Rydberg blockade on a 17-site patch of the kagome lattice, at detuning Δ = 4

17 atoms sit on a triangular grid of spacing 1 (dots are empty):
   .   1   .   .
 2   3   4   .   .
   5   .   6   .
 7   8   9  10  11
   .  12   .  13
 .   .  14  15  16
   .   .  17   .
A radius of 2.3 blockades 68 pairs. No such pair may be doubly excited. In units of half the Rabi frequency, H = −Σ σˣᵢ − Δk on the allowed configurations, where k counts excited atoms and Δ = 4. Bound the lowest energy E₀.

Bounds, including those on Hψ/ψ, ⟨k⟩ and the cliques' levels, are rounded outwards (lower ones down, upper ones up). Widths come from the printed bounds.

Keeping the blockade only inside the cliques {1…5}, {6,10,11}, {7,8,9,12}, {13…17} enlarges the space, which can only lower the energy. Each clique is then a superatom whose drive grows as √size, with lowest level −(4 + √(16 + 4×5))/2 = −5, −(4 + √(16 + 4×4))/2 > −4.829 and −(4 + √(16 + 4×3))/2 > −4.646, so E₀ ≥ −2×5 − 4.829 − 4.646 = −19.475.

Off-diagonal elements are ≤ 0, so E₀ ≥ min Hψ/ψ for any ψ > 0 (Barta). The N(k) configurations with k excitations leave at most F(k) atoms free to be excited. Take ψ = 1.14ᵏ. Then Hψ/ψ (last column) is lowest for an excited set that leaves the most free:
k | N | such a set | its free atoms | F | −k/1.14 − 4k − 1.14F ≥
0 | 1 | {} | {1…17} | 17 | −19.38
1 | 17 | {1} | {7…17} | 11 | −17.42
2 | 68 | {1,7} | {10,11,13…17} | 7 | −17.74
3 | 56 | {1,7,11} | {14,17} | 2 | −16.92
4 | 6 | {1,7,10,17} | {} | 0 | −19.51
So this ψ gives E₀ ≥ −19.51. From above, ψ = 8.5ᵏ weights the rows by N×72.25ᵏ, mostly k = 3 (11.4%) and k = 4 (88.4%). The unrounded weights give ⟨k⟩ ≥ 3.8819, so E₀ ≤ −(4 + 2/8.5)⟨k⟩ ≤ −16.44.

Now let ψ be any function of k. Barta gives E₀ ≥ −18.17 if every ratio r(k) = ψ(k+1)/ψ(k) has F(k)r(k) ≤ 18.17 − 4k − k/r(k−1). Rounding each down:
  r(0) = 18.17/17 → 1.068
  r(1) = (18.17 − 4 − 1/1.068)/11 → 1.203
  r(2) = (18.17 − 8 − 2/1.203)/7 → 1.215
  r(3) = (18.17 − 12 − 3/1.215)/2 → 1.85
and finally 18.17 − 16 − 4/1.85 ≈ 0.0078 ≥ 0. This is a tridiagonal eigenproblem with squared off-diagonals (k+1)F(k) = 17, 22, 21, 8. Rayleigh's upper bound replaces F(k) by its mean (k+1)N(k+1)/N(k), giving 17, 2²×68/17 ≈ 16.0, 3²×56/68 ≈ 7.41, 4²×6/56 ≈ 1.71.

Or each excited atom brings its own factor:
atoms | neighbours | factor | true occupation ≈
1, 17 | 1: {2…6} | 2.01 | 0.63
2, 16 | 2: {1,3,4,5,7,8} | 0.58 | 0.0003
7, 11 | 7: {2,3,5,8,9,12} | 2.15 | 0.86
3, 15 | 3: {1,2,4…9} | 0.45 | 0.0003
4, 14 | 4: {1,2,3,5,6,8,9,10} | 1.62 | 0.28
5, 13 | 5: {1,2,3,4,6,7,8,9,12} | 0.2 | 0.0003
6, 12 | 6: {1,3,4,5,8…13} | 0.45 | 0.0003
8, 10 | 8: {2…7,9,10,12,14} | 1.43 | 0.07
9 | 9: {3…8,10…15} | 0.37 | 0.0002
Of the 148 configurations, none is worse than the first of these three:
  {1,8,13} excited, none free: −12 − 1/2.01 − 1/1.43 − 1/0.2 ≥ −18.197
  {2,6,15} excited, none free: −12 − 1/0.58 − 2/0.45 ≥ −18.169
  {4,7,11,14} excited, none free: −16 − 2/1.62 − 2/2.15 ≥ −18.165
So E₀ ≥ −18.197, against −19.51 with one factor.

Barta's and Rayleigh's bounds, each optimized separately, with parameters counted after symmetry and widths relative to the 1.453 that driving provably gains below −16:
  ψ(k), from the two tridiagonal eigenvalues (4 parameters): [−18.1651, −16.4964], 115%
  a factor per excited atom (9 parameters): [−18.1607, −17.4253], 51%
  × a function of k (12 parameters): [−17.7712, −17.4261], 24%
  × a factor per free atom (21 parameters): [−17.5264, −17.4509], 5.2%
  × pair factors at distance 2 in the blockade graph (44 parameters, 0.1 s): [−17.4883, −17.4519], 2.5%
  eigenvector (all 148 configurations): [−17.4531, −17.4530]

Eigenvectors also give E₀ ≥ −16.5369 at Δ = 3.75 and −18.3777 at 4.25. By concavity in Δ, the ground state's ⟨k⟩ lies between 4(17.453 − 16.5369) = 3.6644 and 4(18.3777 − 17.453) = 3.6988. So a measurement finds one of the 6 maximum independent sets with probability ≥ ⟨k⟩ − 3 ≥ 0.6644 (numerically 0.72).